Free energy of the hard-core lattice gas on the kagome lattice

The infinite kagome lattice has sites A, B and C in each cell (x,y). The bonds are A–B, A–B(−1,0), A–C, A–C(0,−1), B–C, B–C(1,−1) and their translates, where a bare letter means cell 0. Each site holds n = 0 or 1 particles. The Boltzmann weight has a factor (1 − nᵢnⱼ) for each bond and (1/2)^nᵢ for each site. Z sums these weights on a box of N sites with free boundaries. Bound p = lim (ln Z)/N, which is −βf per site.

Bounds are rounded outwards (lower ones down, upper ones up). Gaps and percentages come from the printed numbers.

Give the states 0, 1 independent probabilities (1, 0) on A and B; (2/3, 1/3) on C, which breaks no exclusion. By Gibbs–Bogoliubov, p is at least any state's entropy plus its mean log weight, here 0.2122 + (1/9) ln(1/2), so p ≥ 0.1351.

Order the sites by y, then x, then letter, and write the weight as a product of one factor W per site, which depends on that site and on a few earlier ones, its shield. Summing over the last site turns its W into a number R(shield), and so on backwards, so each site multiplies Z by between min R and max R. Moving a positive factor from some sites in one W to their translates in another leaves p unchanged, and can make R more even. Each site is numbered 0, and its shield 1, 2, … is the first k of its list.
A: B(−1,0), C(0,−1), C(1,−1), C(−1,0), C(2,−1), C(−2,0), C(3,−1), C(−3,0), C(4,−1), C(−4,0)
B: A, C(1,−1), C(2,−1), C(−1,0), C(3,−1), C(−2,0), C(4,−1), C(−3,0), C(5,−1), C(−4,0)
C: B, A, C(−1,0), C(2,−1), C(−2,0), C(1,−1), C(3,−1), C(−3,0), C(4,−1), C(−4,0)
States that break an exclusion within the shield cannot occur, and are left out.

With nothing moved, only the sites that interact with site 0 matter.
A: With the exclusion already obeyed on 1–2, W = (1 − n₀n₁)(1 − n₀n₂) · (1/2)^n₀, so R(00) = 1 + 1/2 = 3/2, R(01) = R(10) = 1.
B: W = (1 − n₀n₁)(1 − n₀n₂) · (1/2)^n₀, so R(00) = 1 + 1/2 = 3/2, R(01) = R(10) = R(11) = 1.
C: With the exclusion already obeyed on 1–2, W = (1 − n₀n₁)(1 − n₀n₂) · (1/2)^n₀, so R(00) = 1 + 1/2 = 3/2, R(01) = R(10) = 1.
Hence 1 × 1 × 1 ≤ e^(3p) ≤ 3/2 × 3/2 × 3/2, and 0.000 ≤ p ≤ 0.406.

At k = 2, move factors from 1 of A to 0 of B; 2 of A to 0 of C; 1 of B to 0 of A; 2 of B to 0 of C; 2 of C to 0 of A and 1 of C to 0 of B.
A: With the exclusion already obeyed on 1–2, W = (1 − n₀n₁)(1 − n₀n₂) · (1/2)^n₀ · (4/3)^(−n₀ + n₁ + n₂) · (15/17)^n₀, so R(00) = 1 + 45/136 = 181/136, R(01) = R(10) = 4/3.
B: W = (1 − n₀n₁)(1 − n₀n₂) · (1/2)^n₀ · (3/4)^(2n₀) · (17/15)^(n₁ + n₂), so R(00) = 1 + 9/32 = 41/32, R(01) = R(10) = 17/15, R(11) = 289/225.
C: With the exclusion already obeyed on 1–2, W = (1 − n₀n₁)(1 − n₀n₂) · (1/2)^n₀ · (3/4)^(n₀ − n₁ − n₂) · (15/17)^n₀, so R(00) = 1 + 45/136 = 181/136, R(01) = R(10) = 4/3.
Hence 181/136 × 17/15 × 181/136 ≤ e^(3p) ≤ 4/3 × 289/225 × 4/3, and 0.232 ≤ p ≤ 0.276.

At k = 3, move factors from 1 of A to 0 of B; 2 of A to 0 of C; 1 of B to 0 of A; 2 of B to 0 of C; 2 of C to 0 of A; 1 of C to 0 of B and 1,2 of B to 0,3 of A.
A: With the exclusion already obeyed on 1–2, W = (1 − n₀n₁)(1 − n₀n₂) · (1/2)^n₀ · (18/13)^n₁ · (13/10)^(−n₀ + n₂) · (18/23)^(n₀ − n₀n₃), so R(000) = 1 + 90/299 = 389/299, R(001) = R(100) = R(101) = 1 + 5/13 = 18/13, R(010) = R(011) = 13/10.
B: W = (1 − n₀n₁)(1 − n₀n₂) · (1/2)^n₀ · (13/18)^n₀ · (23/18)^(n₁ − n₁n₂ + n₂) · (10/13)^n₀, and R = 1 + 5/18 = 23/18 always.
C: With the exclusion already obeyed on 1–2, W = (1 − n₀n₁)(1 − n₀n₂) · (1/2)^n₀ · (10/13)^(n₀ − n₁ − n₂) · (18/23)^n₀, so R(000) = R(001) = 1 + 90/299 = 389/299, and otherwise R = 13/10.
Hence 13/10 × 23/18 × 13/10 ≤ e^(3p) ≤ 18/13 × 23/18 × 389/299, and 0.256 ≤ p ≤ 0.278.

Next, arbitrary moved factors are optimized for each side separately, the lower one by a local search. The upper bound is then the Markov entropy decomposition, which replaces the entropy per site by that of a site given its shield. Gaps are relative to Δ ≈ 0.263, the midpoint of the best bounds.
k | shield states | p ≥ | p ≤ | gap/Δ | time
2 | 10 | 0.260 | 0.274 | 5.3% | 0.2 s
3 | 20 | 0.2622 | 0.2635 | 0.49% | 0.2 s
4 | 38 | 0.26235 | 0.26310 | 0.29% | 0.3 s
5 | 76 | 0.26245 | 0.26263 | 0.068% | 0.3 s
6 | 144 | 0.262554 | 0.262588 | 0.013% | 0.4 s
7 | 288 | 0.2625597 | 0.2625665 | 0.0026% | 0.6 s
8 | 576 | 0.2625639 | 0.2625656 | 0.00065% | 2 s
9 | 1,152 | 0.26256427 | 0.26256459 | 0.00012% | 5 s
10 | 2,304 | 0.262564469 | 0.262564551 | 3.1×10⁻⁵% | 23 s

Adding C(1,−1) for A, C(2,−1) for B and C(−1,0) for C at k = 3 divides the gap by 11, while adding C(−1,0) for A, C(−1,0) for B and C(2,−1) for C at k = 4 removes 42% of it. The Bethe approximation, 0.2679, lies 2.0% of Δ above the best upper bound. At k = 8, the upper bound is 0.406 with nothing moved, 0.2738 with one-site factors, 0.2626105 with pairs, 0.2625665 with triples and 0.2625656 with four-site factors, as with all factors.

The local distribution that attains the k = 10 upper bound has, uncertified, ⟨nᵢ⟩ = 0.160, against 0.111 in the product state. With the weight (1/2)^(nᵢ) changed to w^(nᵢ), w = 250/501 gives p ≤ 0.262244189 and w = 501/1000 gives p ≤ 0.262885155. As p is convex in ln w, with slope ⟨nᵢ⟩, chords to p ≥ 0.262564469 prove 0.16030 ≤ ⟨nᵢ⟩ ≤ 0.16051, averaged over sites. For the entropy s = p − ⟨nᵢ⟩ ln(1/2) that means 0.37367 ≤ s ≤ 0.37383, out of ln 2 = 0.693.